Relaxation rate of a birth–death process with saturable gain

A count n = 0, 1, 2, … rises by one at rate b(n) = 2n/(n + 5) + 8(n + 1)/(n + 5) (saturating self-activation + saturable gain) and falls by one at rate d(n) = 2n (decay). Bound the generator's gap Δ, with no cut-off on n.

Bounds are rounded outwards (lower ones down, upper ones up), and the constant B in Hardy's inequality is rounded up. Percentages come from the printed bounds.

For any observable f, the differences f(n+1) − f(n) decay under a tridiagonal matrix whose row n is −d(n), a(n) = b(n) + d(n+1), −b(n+1). Constants drop out, so its lowest level is Δ. A positive trial vector with successive ratios v(n) gives Chen's Barta-type bound Δ ≥ inf κ(n), κ = a(n) − d(n)/v(n−1) − b(n+1)v(n).
With v = 1, κ = (2n² + 22n + 18)/[(n + 5)(n + 6)], and runs 0.6, 1, 1.25, 17/12, 23/15, 89/55, …. Its least value is at n = 0, so Δ ≥ 3/5.

From π(n+1)/π(n) = b(n)/d(n+1), the equilibrium π runs 0.3058, 0.2447, 0.1835, 0.1223, 0.0726, 0.0387, 0.0187, 0.0083, 0.0034, …, with median 1. Hardy's inequality gives Δ ≥ 1/(4B), where B is the largest product of a tail's probability and the resistance Σ1/(πb) between it and the median. From the unrounded π, the largest on each side are 1/b(0) = 5/8 for n = 0 and 0.2660 × 2.725 for n ≥ 3. So Δ ≥ 1/(4 × 0.725) ≥ 0.344.

To force κ ≥ x, take p(n) = b(n+1)v(n) from the pivots p(n) = a(n) − x − b(n)d(n)/p(n−1):
n | b | d | a | p at x = 1.13, rounded down | at 1.15, up
0 | 1.6 | 0 | 3.6 | 2.47 | 2.45
1 | 3 | 2 | 7 | 3.44 | 3.41
2 | 4 | 4 | 10 | 4.21 | 4.16
3 | 4.75 | 6 | 12.75 | 4.85 | 4.75
4 | 16/3 | 8 | 46/3 | 5.4 | 5.21
5 | 5.8 | 10 | 17.8 | 5.92 | 5.52
6 | 68/11 | 12 | 222/11 | 6.52 | 5.6
7 | 6.5 | 14 | 22.5 | – | 5.1
8 | 88/13 | 16 | 322/13 | – | 2.39
9 | 7 | 18 | 27 | – | −26.8
As p(6) ≥ b(7), continue with v = 1. Then κ(7 + j) − 1.13 ≥ (87j² + 2175j + 9372)/[100(j + 12)(j + 13)] ≥ 0, so Δ ≥ 1.13. The pivot −26.8 shows that a finite block has a level at or below 1.15, so Δ ≤ 1.15.

The same two tests, with x optimized:
pivots kept | tail v | Δ ≥ | Δ ≤ | width over the best upper bound | seconds
2 | 1 | 0.832 | 2.32 | 131% | 0.08
4 | 1 | 1.056 | 1.49 | 38% | 0.09
6 | 1 | 1.123 | 1.236 | 9.9% | 0.07
9 | 1 | 1.13895 | 1.1483 | 0.82% | 0.08
11 | 1 | 1.13971 | 1.1410 | 0.11% | 0.09
13 | 1 | 1.13979 | 1.13992 | 0.011% | 0.09
15 | 1 | 1.13979 | 1.13981 | 0.0018% | 0.08

So 1.13979 ≤ Δ ≤ 1.13981, a width of 0.0018% of the upper bound. Hardy reaches 30% of that bound, and v = 1 reaches 53%. The test function n has ⟨b⟩/Var n ≈ 3.36/2.86, about 1.03 times that bound (uncertified).